H₄³⁺ as a flat trigonal pyramid: a lower bound from the local energy, built term by term

An electron moves around these fixed nuclei, with positions (x, y, z) in bohr:
  1: charge 1 at (0, 0, 0.84)
  2: charge 1 at (2.58, 0, −0.28)
  3: charge 1 at (−1.29, 2.23, −0.28)
  4: charge 1 at (−1.29, −2.23, −0.28)
E is the ground-state energy. In atomic units, without the constant repulsion between the nuclei, H = −∇²/2 + V, where V is the sum over the nuclei of −(charge)/(distance from the nucleus). Write Δ for ∇².
A variational calculation with many Gaussians gives E ≈ −1.6115 (computed). The task is to prove a lower bound without a basis set.

Terms that are alike share a coefficient, and are written as sums:
  Σ is over all the nuclei
  Σ_A is over nucleus 1
  Σ_B is over nuclei 2, 3 and 4
  Σ_K is over the pairs (1, 2), (1, 3) and (1, 4), 2.8 apart
Inside a sum, a is the electron's distance from the first nucleus and b from the second. So |∇a| = 1 and Δa = 2/a, and c = ∇a·∇b is the cosine of the angle between the directions to the two nuclei. Also r² = x² + y² + z².

The local energy of φ = exp(−S) is
  W = Hφ/φ = V + ΔS/2 − |∇S|²/2.
For any state ψ, integration by parts gives ⟨ψ|H − W|ψ⟩ = ∫|∇ψ − ψ∇φ/φ|²/2 ≥ 0, so E ≥ inf W (Barta's inequality). Here S must be finite inside the region. It may have cusps, but no kink across a surface, which would add a delta function to W. W is concave in the coefficients of S, so optimizing them is a convex problem with one constraint for each configuration, and only a few constraints are active. Adding a multiple of f to S changes W at the rate Δf/2 − ∇S·∇f. It can raise the best bound by at most its coefficient times the sum of these rates, weighted by the active constraints' Lagrange multipliers. Limits are for ε → 0⁺. Where W diverges, the constraint is that its leading coefficient is not negative, and the rates are those of that coefficient. The rates use the printed coefficients. Multipliers and optimized values are only computed. The multipliers add up to 1, apart from those where W diverges, and negligible ones are left out. “Proved” means that W ≥ the bound was verified for all configurations by interval arithmetic on boxes, with 1/r as a coordinate far away, and with each pole bounded through its coefficient. Proved bounds are rounded down, and the gaps and their percentages come from the bounds and E as printed.

Start with S = α Σ_A(a) + β Σ_B(a), a product of orbitals on all the nuclei. W's poles at the nuclei must not be negative, so α ≥ 1 and β ≥ 1. But far away all the ∇a are parallel, so |∇S|² tends to at least 16, and the best bound is only −8. S needs each cusp only near its own nucleus.

Each new term comes from a scan of simple ones, with additive constants sized from the variational calculation. Every candidate in turn is added, with all the coefficients roughly optimized, and one is picked by how close its bound comes to the computed E, with a penalty for a long formula. The other candidates shown are sampled afterwards, favouring those that gain, but leaving out any that beat it or nearly tie. Pairs of the candidates shown are tried too, though some may be skipped. A pair is kept only if it looks clearly better than those tried that include the term picked and have no tiny coefficient. The search also tries dropping a term that it added earlier. These tries are reported only when they are adopted.

Round 1. About 120 candidates are tried for a term γf, including these:
  f = ln(2 Σ_A(exp(−a)) + Σ_B(exp(−a))).
  f = ln(Σ(exp(−0.5a))), for which, with m for the sum, ∇m = Σ((−0.5 exp(−0.5a))∇a), Δm = Σ((0.25 − 1/a) exp(−0.5a)) and Δf = Δm/m − |∇m|²/m².
  f = ln(Σ(1/(10 + a²))), for which, with m for the sum, ∇m = Σ((−2a/(10 + a²)²)∇a), Δm = Σ(8a²/(10 + a²)³ − 6/(10 + a²)²) and Δf = Δm/m − |∇m|²/m².
  f = Σ_K(a/(a + b)), Δf = Σ_K(2/(a(a + b)) − 2(2 + c)/(a + b)² − 2a/(b(a + b)²) + 4a(1 + c)/(a + b)³).
  f = ln(0.5 Σ_A(exp(−a)) + Σ_B(exp(−a))).
  f = z/(5 + r²)², Δf = 24r²z/(5 + r²)⁴ − 20z/(5 + r²)³.
With all the coefficients optimized again:
  f | best γ | bound
  ln(2 Σ_A(exp(−a)) + Σ_B(exp(−a))) | −1.0 | −1.67
  ln(Σ(exp(−0.5a))) | −3.2 | −1.74
  ln(Σ(1/(10 + a²))) | no gain (meaning under about 1% of what is left to gain)
  Σ_K(a/(a + b)) | no gain
  ln(0.5 Σ_A(exp(−a)) + Σ_B(exp(−a))) | −0.98 | −1.77
  z/(5 + r²)² | no gain
Keep ln(2 Σ_A(exp(−a)) + Σ_B(exp(−a))), so that S = α Σ_A(a) + β Σ_B(a) + γ ln(2 Σ_A(exp(−a)) + Σ_B(exp(−a))).
With γ = −1.01, β = 0.12 and α = 0.1, E ≥ −1.669 is proved, which leaves a gap of 0.058 to the computed E.
At the optimum, the active constraints are:
  (1) (−0.7, 1.2, 0.9), 1.4 from nucleus 1: multiplier 0.86
  (2) (0, 0, 1.44), 0.60 from nucleus 1: multiplier 0.12
  (3) (−1.36, 2.36, −0.28), 0.15 from nucleus 3: multiplier 0.02

Round 2. About 110 candidates are tried for a term δf, including these:
  f = ln(0.7 Σ_A(exp(−2a)) + Σ_B(exp(−2a))).
  f = (x³ − 3xy²)/(5 + r²)², Δf = −36x³/(5 + r²)³ + 108xy²/(5 + r²)³ + 24r²x³/(5 + r²)⁴ − 72r²xy²/(5 + r²)⁴.
  f = Σ_A(ln(5 + a)), Δf = Σ_A(2/(a(5 + a)) − 1/(5 + a)²).
  f = 1/(2 + r²), Δf = 8r²/(2 + r²)³ − 6/(2 + r²)².
  f = ln(Σ(1/(10 + a²))).
  f = Σ_K(ln(5 + (a − b)²)), Δf = Σ_K(4(a − b)/(a(5 + (a − b)²)) − 4(a − b)/(b(5 + (a − b)²)) + 4(1 − c)/(5 + (a − b)²) + 8(a − b)²(c − 1)/(5 + (a − b)²)²).
One more from the sample is left out, because its weighted sum of rates is unreliable.
With all the coefficients optimized again:
  f | rates at (1), (2), (3) | weighted sum | best δ | bound
  ln(0.7 Σ_A(exp(−2a)) + Σ_B(exp(−2a))) | 0.96, −0.72, −11 | 0.52 | 0.026 | −1.659
  (x³ − 3xy²)/(5 + r²)² | −0.12, 0, −0.15 | −0.11 | −0.0082 | −1.667
  Σ_A(ln(5 + a)) | −0.018, 0.057, −0.13 | −0.011 | −0.70 | −1.661
  1/(2 + r²) | 0.093, 0.16, 0.088 | 0.10 | 0.034 | −1.664
  ln(Σ(1/(10 + a²))) | −0.028, 0.041, 0.064 | −0.018 | −0.15 | −1.665
  Σ_K(ln(5 + (a − b)²)) | 0.42, −1.1, −2.8 | 0.17 | 0.13 | −1.653
Keep Σ_K(ln(5 + (a − b)²)), so that S = α Σ_A(a) + β Σ_B(a) + γ ln(2 Σ_A(exp(−a)) + Σ_B(exp(−a))) + δ Σ_K(ln(5 + (a − b)²)).
With δ = 0.13, γ = −1.16, β = 0.045 and α = 0.16, E ≥ −1.654 is proved, which leaves a gap of 0.043.
At the optimum, the active constraints are:
  (1) (−0.86, 1.46, 0.69), 1.3 from nucleus 3: multiplier 0.76
  (2) (−0.01, 0, 1.66), 0.82 from nucleus 1: multiplier 0.22
  (3) (−1.37, 2.36, −0.28), 0.15 from nucleus 3: multiplier 0.02

Round 3. About 110 candidates are tried for a term ηf, including these:
  f = ln(Σ(exp(−2a))), for which, with m for the sum, ∇m = Σ((−2 exp(−2a))∇a), Δm = Σ((4 − 4/a) exp(−2a)) and Δf = Δm/m − |∇m|²/m².
  f = ln(Σ(a)), for which, with m for the sum, ∇m = Σ((1)∇a), Δm = Σ(2/a) and Δf = Δm/m − |∇m|²/m².
  f = Σ_K(ln(2 + (a − b)²)), Δf = Σ_K(4(a − b)/(a(2 + (a − b)²)) − 4(a − b)/(b(2 + (a − b)²)) + 4(1 − c)/(2 + (a − b)²) + 8(a − b)²(c − 1)/(2 + (a − b)²)²).
  f = Σ_A(√(5 + a²)), Δf = Σ_A(3/√(5 + a²) − a²/((5 + a²)√(5 + a²))).
With all the coefficients optimized again:
  f | rates at (1), (2), (3) | weighted sum | best η | bound
  ln(Σ(exp(−2a))) | 0.288, 0.171, −10.2 | 0.053 | no gain
  ln(Σ(a)) | 0.013, −0.17, 0.13 | −0.025 | −0.66 | −1.642
  Σ_K(ln(2 + (a − b)²)) | 0.60, −0.89, −3.6 | 0.19 | 0.0049 | −1.652
  Σ_A(√(5 + a²)) | 0.14, 0.17, −0.75 | 0.13 | 0.078 | −1.646
Keep ln(Σ(a)), so that S = α Σ_A(a) + β Σ_B(a) + γ ln(2 Σ_A(exp(−a)) + Σ_B(exp(−a))) + δ Σ_K(ln(5 + (a − b)²)) + η ln(Σ(a)).
With η = −0.7, δ = 0.15, γ = −1.17, β = 0.113 and α = 0.225, E ≥ −1.643 is proved, which leaves a gap of 0.032.

So far, S = 0.225 Σ_A(a) + 0.113 Σ_B(a) − 1.17 ln(2 Σ_A(exp(−a)) + Σ_B(exp(−a))) + 0.15 Σ_K(ln(5 + (a − b)²)) − 0.7 ln(Σ(a))
gives E ≥ −1.643. The gap is 2.0% of the binding energy, −E.

The search went further. Those steps are left out, as each gained little or was not proved, but they did lead to a better bound. The best one proved is E ≥ −1.636, which leaves a gap of 0.025, and comes from
  S = 0.077 Σ_A(a) + 0.125 Σ_B(a) − 1.14 ln(2 Σ_A(exp(−a)) + Σ_B(exp(−a))) + 0.12 Σ_K(ln(5 + (a − b)²)) − 0.6 ln(Σ(a)) + 0.25 Σ_A(ln(5 + a²)) − 0.018 Σ_K(b/(1 + a)).